Lowest level of a quantum-well structure with 250 meV barriers

In this cross-section the outer rectangles reach to infinity. The inner columns are 3, 5 and 4 nm wide, and the inner rows, from the top, 8 and 6 nm high.

  1    2    3    4    5
  6    7   [8]  [9]  10
 11  [12] [13] [14]  15
 16  [17]  18  [19]  20

Brackets mark the well material, with V = 0 and effective mass m = 0.067. Elsewhere V = 250 meV and m = 0.092. Bound the lowest level E of −∇·c∇ + V in the plane, where c = (38.1/m) meV·nm², and its binding energy below the continuum of the quantum wells. Then bound the probabilities of some well-occupied rectangles.

Bounds, including those on the binding energy and probabilities, are rounded outwards (lower ones down, upper ones up). Gaps, binding energies and the probabilities' ranges come from the printed bounds.

In meV and nm, c = 568.7 in the well and 414.1 outside. Motion along any one column or row costs at least that line's one-dimensional lowest level ε.

line | well widths | ε ≥
column 1, 6, 11, 16 | no well | 250
column 2, 7, 12, 17 | unbounded | 0
column 3, 8, 13, 18 | 14 nm | 18.2
column 4, 9, 14, 19 | unbounded | 0
column 5, 10, 15, 20 | no well | 250
row 1, 2, 3, 4, 5 | no well | 250
row 6, 7, 8, 9, 10 | 9 nm | 35.5
row 11, 12, 13, 14, 15 | 12 nm | 23.2
row 16, 17, 18, 19, 20 | 3 nm and 4 nm | 95.9

The outermost lines put the continuum's edge between 95.9846 and 95.9847. With ε as the potential along the other axis, and the smaller c throughout, the adiabatic bound is E ≥ 29.8 by columns and 41.9 by rows. Hard walls around a 9×14 nm rectangle give E ≤ 568.7×277π²/15876 ≤ 98.0, too high to show binding.

Hersch's method gives each shared border its own number p, and adds p∫ψ² over that border to the energy on one side and −p∫ψ² on the other, which changes nothing in total. Each rectangle then separates into intervals with these Robin coefficients at their ends (c∂ψ/∂n + pψ = 0), and E is at least the lowest rectangle's level. The table gives each interval's two coefficients and its ground state, with rounded constants and coordinates measured within the rectangle, and adds up the exact levels, each rounded down.

rectangle | x ends: ground state | y ends: ground state | level ≥
1 | (open, −278): exp(0.671x) | (−82, open): exp(−0.198y) | 250 − 186.7 − 16.3 = 47.0
2 | (278, −250): sinh(0.602x + 1.5) | (−148, open): exp(−0.357y) | 250 − 150.1 − 52.9 = 47.0
3 | (250, 12): sin(0.256x + 0.40) | (−308, open): exp(−0.744y) | 250 + 27.2 − 229.1 = 48.1
4 | (−12, 202): sin(0.246(4−x) + 0.47) | (−306, open): exp(−0.739y) | 250 + 25.1 − 226.2 = 48.9
5 | (−202, open): exp(−0.488x) | (−208, open): exp(−0.502y) | 250 − 98.6 − 104.5 = 46.9
6 | (open, −240): exp(0.580x) | (−162, 82): cosh(0.392(8−y) + 0.56) | 250 − 139.1 − 63.6 = 47.3
7 | (240, −266): cosh(0.644x + 1.5) | (−114, 148): sinh(0.274(8−y) + 1.0) | 250 − 171.7 − 31.2 = 47.1
8 | (266, 28): sin(0.253x + 0.50) | (−20, 308): sin(0.134(8−y) + 0.24) | 36.4 + 10.2 = 46.6
9 | (−28, 298): sin(0.236(4−x) + 0.42) | (4, 306): sin(0.165(8−y) + 0.30) | 31.5 + 15.4 = 46.9
10 | (−298, open): exp(−0.720x) | (4, 208): sin(0.164(8−y) + 0.32) | 250 − 214.5 + 11.1 = 46.6
11 | (open, −310): exp(0.749x) | (94, 162): cos(0.275y − 0.69) | 250 − 232.1 + 31.2 = 49.1
12 | (310, −102): sin(0.133x + 0.24) | (174, 114): cos(0.256y − 0.87) | 10.0 + 37.3 = 47.3
13 | (102, 24): cos(0.193x − 0.75) | (240, 20): sin(0.212y + 0.46) | 21.1 + 25.4 = 46.5
14 | (−24, 294): sin(0.240(4−x) + 0.44) | (134, −4): sin(0.157y + 0.59) | 32.8 + 13.9 = 46.7
15 | (−294, open): exp(−0.710x) | (74, −4): cos(0.140y − 0.91) | 250 − 208.8 + 8.0 = 49.2
16 | (open, −274): exp(0.662x) | (open, −94): exp(0.227y) | 250 − 181.3 − 21.4 = 47.3
17 | (274, 102): cos(0.420x − 0.85) | (open, −174): exp(0.306y) | 100.0 − 53.3 = 46.7
18 | (−102, −136): cosh(0.391x − 0.74) | (open, −240): exp(0.580y) | 250 − 63.5 − 139.1 = 47.4
19 | (136, 280): cos(0.373x − 0.57) | (open, −134): exp(0.236y) | 79.1 − 31.6 = 47.5
20 | (−280, open): exp(−0.676x) | (open, −74): exp(0.179y) | 250 − 189.4 − 13.3 = 47.3

Hence E ≥ 46.5, set by rectangle 13. Subdividing tightens this. Each row below uses the optimal p on its grid for the lower bound, and Rayleigh–Ritz with piecewise biquadratic functions for the upper one. Those end in exponential tails.

parts per inner side | per open side | numbers p | lower | upper | gap/binding | time
1 | 1 | 31 | 46.85 | 48.57 | 3.6% | 6 ms
2 | 2 | 142 | 47.30 | 47.70 | 0.83% | 20 ms
4 | 4 | 604 | 47.50 | 47.62 | 0.25% | 40 ms
8 | 8 | 2488 | 47.568 | 47.596 | 0.058% | 0.2 s
16 | 17 | 10676 | 47.5875 | 47.5944 | 0.014% | 1.1 s

It binds by 48.3902 to 48.3972 meV (the table divides by the first), where the adiabatic bound allows 54.1 and the certificate 49.5.

Add a potential ±v where the ground state has probability P. As a trial state it gives E(±v) ≤ E ± vP, so with E ≤ 47.5944, Hersch's lower bounds on E(+v) and E(−v) confine P.

place | v | E(+v) ≥ | E(−v) ≥ | proved range of P | best trial state
13 | 2 | 48.1077 | 47.0179 | 25.6% to 28.9% | 27.2%
8 | 2 | 48.1015 | 47.0220 | 25.3% to 28.7% | 27.0%
9 | 2 | 47.9148 | 47.2133 | 16.0% to 19.1% | 17.6%
14 | 5 | 48.3326 | 46.7605 | 14.7% to 16.7% | 15.7%
the barrier | 5 | 47.8316 | 47.3000 | 4.7% to 5.9% | 5.3%